Casimir bounds for Mn₄Ni₄ as a butterfly with four outer sites

Sites 1, 2, 3, 4 are Mn²⁺ (s = 5/2); sites 5, 6, 7, 8 are Ni²⁺ (s = 1). H = Σ J Sᵢ·Sⱼ over 13 bonds (model values, cm⁻¹):
J = 4 on 1–5, 1–6, 2–7, 2–8, 3–5, 3–7, 4–6, 4–8
J = 3 on 1–2
J = 1 on 1–3, 1–4, 2–3, 2–4
Bound E₀, the lowest of its 104,976 energies, by splitting H into solvable pieces.

Bounds are rounded outwards (lower ones down, upper ones up). Gaps, the slack and its shares come from the printed numbers.

If H is a sum of pieces, E₀ is at least the sum of their lowest eigenvalues. S(A) sums the spins on the sites A, so S(A)² = Σ s(s+1) + 2Σ Sᵢ·Sⱼ. Two such spins of sizes a and b, coupled to c (written a ⊗ b → c), have S(A)·S(B) = [c(c+1) − a(a+1) − b(b+1)]/2. Images are under the 4 symmetries generated by (3 4)(5 6)(7 8) and (1 2)(5 7)(6 8).

Minimizing each bond, E₀ ≥ −3×(5/2)×(5/2 + 1) − 4×(5/2)×(5/2 + 1) − 8×4×1×(5/2 + 1) = −173.25. That would need S₁·S(2…6) = −3×8.75 − 2×3.5 = −33.25, below its minimum −26.25.

A star is a site with some of its neighbours. A linear program shares the couplings among stars:
  0.5 S₁·S(2…6) ≥ −0.5×(5/2)×(19/2 + 1) = −13.125; likewise S₂·S(1,3,4,7,8)
  0.5 S₁·S(2,3,5,6) ≥ −0.5×(5/2)×(7 + 1) = −10; likewise S₁·S(2,4,5,6), S₂·S(1,3,7,8) and S₂·S(1,4,7,8)
  1.5 S₃·S(5,7) ≥ −1.5×2×(5/2 + 1) = −10.5; likewise S₄·S(6,8)
  2.5 S₅·S(1,3) ≥ −2.5×1×(5 + 1) = −15; likewise S₆·S(1,4), S₇·S(2,3) and S₈·S(2,4)
Pairs in several pieces get their full J: 6×0.5 = 3 on 1–2; 2×0.5 = 1 on 1–3; 2.5 + 3×0.5 = 4 on 1–5; 2.5 + 1.5 = 4 on 3–5 (and pairs equivalent by symmetry). So E₀ ≥ −2×13.125 − 4×10 − 2×10.5 − 4×15 = −147.25. No weights do better: ⟨Sᵢ·Sⱼ⟩ = −8.75 on 1–2; −6.25 on 1–3, 1–4, 2–3, 2–4; −2.5 on 1–5, 1–6, 2–7, 2–8; −3.5 on 3–5, 3–7, 4–6, 4–8 obeys all such inequalities at this energy. But it makes S(1,2,3)² = 26.25 + 2×(−8.75 − 2×6.25) = −16.25, below its minimum 0.75.

Adding triangles:
  0.5 S₁·S(2,5,6) ≥ −0.5×(5/2)×(9/2 + 1) = −6.875; likewise S₂·S(1,7,8)
  0.5 S(1,2,3)² ≥ 0.5×(1/2)×(3/2) = 0.375; likewise S(1,2,4)²
  0.5 S₃·S(5,7) ≥ −0.5×2×(5/2 + 1) = −3.5; likewise S₄·S(6,8)
  3.5 S₅·S(1,3) ≥ −3.5×1×(5 + 1) = −21; likewise S₆·S(1,4), S₇·S(2,3) and S₈·S(2,4)
Pairs in several pieces get their full J: 2×1 + 2×0.5 = 3 on 1–2; 3.5 + 0.5 = 4 on 1–5, 3–5 (and pairs equivalent by symmetry). Subtract the squares' s(s+1) terms, 3×8.75 = 26.25. So E₀ ≥ −2×6.875 + 2×0.375 − 2×3.5 − 4×21 − 26.25 = −130.25. Bicliques such as S(1,2)·S(3,4) gain nothing.

S(A)², S(B)² and S(A)·S(B) commute, so mixed pieces are solvable too, bonded or not:
  4 S₅·S(1,3) + 0.5 S(1,3)² is least at 1 ⊗ 4 → 3: 4×(−5) + 0.5×20 = −10 [4 images]
  3 S₁·S₂ ≥ −3×(5/2)×(5/2 + 1) = −26.25
Subtract the squares' s(s+1) terms, 4×8.75 = 35. So E₀ ≥ −4×10 − 26.25 − 35 = −101.25.

Any state's mean energy bounds E₀ from above. A collinear state with 2, 3, 4 down frustrates 1–5, 1–6, 2–3, 2–4 and gives −18.75 − 6×10 − 2×6.25 + 2×6.25 + 2×10 = −58.75. In a coupled state Sᵢ acts as gᵢS(A) (projection theorem), with g = 1 at first. Joining A to B adds the energy K times the product S(A)·S(B), where K = Σ J gᵢgⱼ over the bonds between them:
  Align S(2,5) to 7/2: g = 2/7 for s = 1 and 5/7 for s = 5/2.
  S₄ with S₆, 5/2 ⊗ 1 → 3/2: product (3.75 − 8.75 − 2)/2 = −3.5, K = 4, energy −14; g scales by (8.75 − 3.5)/3.75 = 7/5 and −2/5.
  S₁ with S(2,5), 5/2 ⊗ 7/2 → 1: product (2 − 8.75 − 15.75)/2 = −11.25, K = 3×(5/7) + 4×(2/7) = 23/7, energy −1035/28; g scales by (8.75 − 11.25)/2 = −5/4 and 9/4.
  S(1,2,5) with S(4,6), 1 ⊗ 3/2 → 5/2: product (8.75 − 2 − 3.75)/2 = 1.5, K = 1×(−5/4)×(7/5) + 4×(−5/4)×(−2/5) + 1×(7/5)×(45/28) = 2.5, energy 3.75; g scales by (2 + 1.5)/8.75 = 2/5 and 3/5.
  S(1,2,4,5,6) with S₈, 5/2 ⊗ 1 → 3/2: product (3.75 − 8.75 − 2)/2 = −3.5, K = 4×(9/14) + 4×(21/25) = 1038/175, energy −20.76; g scales by (8.75 − 3.5)/3.75 = 7/5 and −2/5.
  S(1,2,4,5,6,8) with S₃, 3/2 ⊗ 5/2 → 2: product (6 − 3.75 − 8.75)/2 = −3.25, K = 1×(−7/10) + 1×(9/10) + 4×(9/25) = 1.64, energy −5.33; g scales by (3.75 − 3.25)/6 = 1/12 and 11/12.
  S(1…6,8) with S₇, 2 ⊗ 1 → 1: product (2 − 6 − 2)/2 = −3, K = 4×(3/40) + 4×(11/12) = 119/30, energy −11.9.
So E₀ ≤ −14 − 1035/28 + 3.75 − 20.76 − 5.33 − 11.9 < −85.204, with S = 1.

method | certified E₀ | relative gap to −95.979
13 bonds | ≥ −173.250 | 81%
+ 78 stars | ≥ −147.250 | 53%
+ 6 triangles | ≥ −130.250 | 36%
+ 5 bicliques | ≥ −130.250 | 36%
5 pieces as above | ≥ −101.250 | 5.5%
SDP, ⟨O†O⟩ ≥ 0 for O linear in the spins (10 moments, <0.1 s) | ≥ −121.503 | 27%
SDP, O quadratic (128 moments, <0.1 s) | ≥ −97.986 | 2.1%
collinear | ≤ −58.750 | 39%
coupled | ≤ −85.204 | 11%
matrix-product state (46 multiplets kept, S = 0, 0.5 s) | ≤ −95.979 | 0

Uncertified ⟨Sᵢ·Sⱼ⟩, averaged over images, in the matrix-product state (coupled state in brackets): −7.75 (−8.04) on 1–2, −0.15 (0.03) on 1–3, −1.89 (−1.23) on 1–5, −2.62 (−2.59) on 3–5. The last split's slack, −95.979 + 101.25 = 5.271, divides among its pieces by how far their means in that state (from unrounded correlations) exceed their minima:
piece | mean | minimum | share with images
3 S₁·S₂ | −23.24 | −26.25 | 57%
4 S₅·S(1,3) + 0.5 S(1,3)² | −9.434 | −10 | 43%